Josephson array at offset charge 1/2 on the lattice of corner-sharing octahedra: moment bootstrap

On the infinite lattice of corner-sharing octahedra (the anion sites of a cubic perovskite), each site has a phase θ and an integer charge n = −i∂/∂θ. A site has 8 neighbours. With ν = n − 1/2 and θ_ij = θ_i − θ_j,
H = ½ Σ ν_i² − 0.05 Σ_⟨ij⟩ cos θ_ij.
Bound the ground-state energy per site, e.

Bounds and proved ranges are rounded outwards (lower ends down, upper ends up). Gaps come from the rounded bounds.

A first lower bound is an uncertainty relation. Let C + iS = 0.05 Σ_j exp i(θ − θ_j) around a site, so that C² + S² ≤ 0.16. For A = ν − i(3/4)S, A†A ≥ 0 reads ν² ≥ ¾C − (9/16)S². A site's energy is at least ½ν² − ½C ≥ (9/32)C² − (1/8)C − 0.045, so e ≥ −53/900. Using instead ν² ≥ 1/4 and C ≤ 0.4 gives −0.075.

Trial states give the upper bounds 0.0643 from a mean-field product with ⟨n⟩ = 0.50 and |⟨exp iθ⟩| = 0.60; 0.0635 from a product of clusters of 4 sites.

The bootstrap works with the moments of a large periodic lattice's ground state, which stays a ground state when averaged over the space group, complex conjugation, the global phase and (θ, ν) → (−θ, −ν). Let 1 be a neighbour of site 0, with a prime for another such neighbour, and average over the choices. Products are Weyl-ordered. Then
e = ½⟨ν²⟩ − 0.2⟨cos(θ₀ − θ₁)⟩.
Minimizing this under constraints that the ground state obeys gives a lower bound. For any operators O, the matrix ⟨O†O′⟩ is positive (positivity), and ⟨[H, O]⟩ = 0 (stationarity). As no O can lower the energy, the matrix G(O, O′) = ½⟨O†[H, O′] + O′†[H, O]⟩ is positive too (stability). For example,
⟨[H, ν₀ exp i(θ₀ − θ₁)]⟩ = −0.025 − 0.175⟨cos(θ₁ − θ₁′)⟩ − ⟨ν₀ν₁ cos(θ₀ − θ₁)⟩ + ⟨ν₀² cos(θ₀ − θ₁)⟩ + 0.025⟨cos(2θ₀ − 2θ₁)⟩ + 0.175⟨cos(2θ₀ − θ₁ − θ₁′)⟩ = 0
G(ν, ν) = 0.2⟨cos(θ₀ − θ₁)⟩
G(exp(iθ), exp(iθ)) = 1/2
G(ν exp(iθ), ν exp(iθ)) = 1/8 + (3/2)⟨ν²⟩ + 0.2⟨cos(θ₀ − θ₁)⟩
G(exp(iθ), ν exp(iθ)) = 1/4 + ⟨ν²⟩

The first rung is positivity for the operators 1, ν₀, and ν_j and exp ±iθ_0j for the 8 neighbours j of site 0. Later rungs add stationarity and stability, which grow with the moments in use, and these groups of operators (not counting any that the first rung has):
phases (9 operators): exp iθ within one step
doubles (16 operators): exp 2iθ_ij on bonds at site 0
kicks (50 operators): exp iθ_i times 1, ν_i, ν_j or exp iθ_ij on the same bonds
currents (32 operators): ν_i exp ±iθ_ij there
integers: ⟨O†N(N − 1)O′⟩ is positive for phase factors O, as N = n₀ or n₀ + n_j is a whole number
Each dual certificate is checked in interval arithmetic. Its residual is controlled by a priori bounds from ⟨ν²⟩ ≤ 0.66, which holds because e is at most the energy of n = 0.

Each row keeps the earlier constraints. Where there was a choice, the first column shows the gap that each candidate would leave, and the best was taken. Gaps to 0.0635 are relative to the best trial state's gain over the state n = 0, which is 1/8 − 0.0635 = 0.0615.
gap if added | added | moments | largest matrix | e ≥ | gap | seconds (other candidates excluded)
– | first rung | 17 | 26 | −0.0334 | 158% | 0.02
phases 158%, doubles 142%, kicks 121%, currents 121%, integers 89%, stationarity 158%, stability 158% | integers | 118 | 26 | 0.0085 | 89% | 0.04
phases 89%, doubles 71%, kicks 35%, currents 37%, stationarity 89%, stability 89% | kicks | 140 | 50 | 0.0421 | 35% | 0.08
phases 35%, doubles 35%, currents 27%, stationarity 33%, stability 35% | currents | 145 | 58 | 0.0471 | 27% | 0.1
phases 27%, doubles 26%, stationarity 27%, stability 27% | doubles | 151 | 74 | 0.0475 | 26% | 0.2
phases 26%, stationarity 26%, stability 26% | stability | 433 | 74 | 0.0476 | 26% | 1
phases 26%, stationarity 23% | stationarity | 433 | 74 | 0.0492 | 23% | 1
– | phases | 433 | 74 | 0.0492 | 23% | 1
The last rung has 43 stationarity equations. Its gap is 119% without integers, 28% without currents, 26% without stability, 26% without stationarity, 24% without kicks, 24% without doubles and still 23% without phases.

Some optimal moments of the first and last rungs follow. They are uncertified, and quantities at an optimum use their unrounded values. Extremizing a moment on the last rung, with the energy held below the best trial state's, proves a range for it. A dash marks a first-rung moment that isn't in e.
moment | first rung | last rung | proved range
⟨ν²⟩ | 0.062 | 0.267 | 0.254 to 0.313
⟨cos(θ₀ − θ₁)⟩ | 0.32 | 0.42 | 0.31 to 0.47
⟨ν₀ν₁⟩ | – | −0.03 | −0.09 to 0.08
⟨cos(2θ₀ − 2θ₁)⟩ | – | 0.01 | −0.05 to 0.08
At the last optimum, G(exp(iθ), ν exp(iθ))² ≤ G(exp(iθ), exp(iθ)) G(ν exp(iθ), ν exp(iθ)) reads 0.517² ≤ 0.500 × 0.610. In all, 0.0492 ≤ e ≤ 0.0635.

With integers, kicks, currents, doubles and stability added, at other Josephson couplings:
factor | e ≥ | trial state's e | ⟨ν²⟩
1/4 | 0.1075 | 0.1117 | 0.249 to 0.264
1/2 | 0.0887 | 0.0971 | 0.249 to 0.283
2 | −0.049 | −0.019 | 0.25 to 0.43
4 | −0.275 | −0.227 | 0.30 to 0.60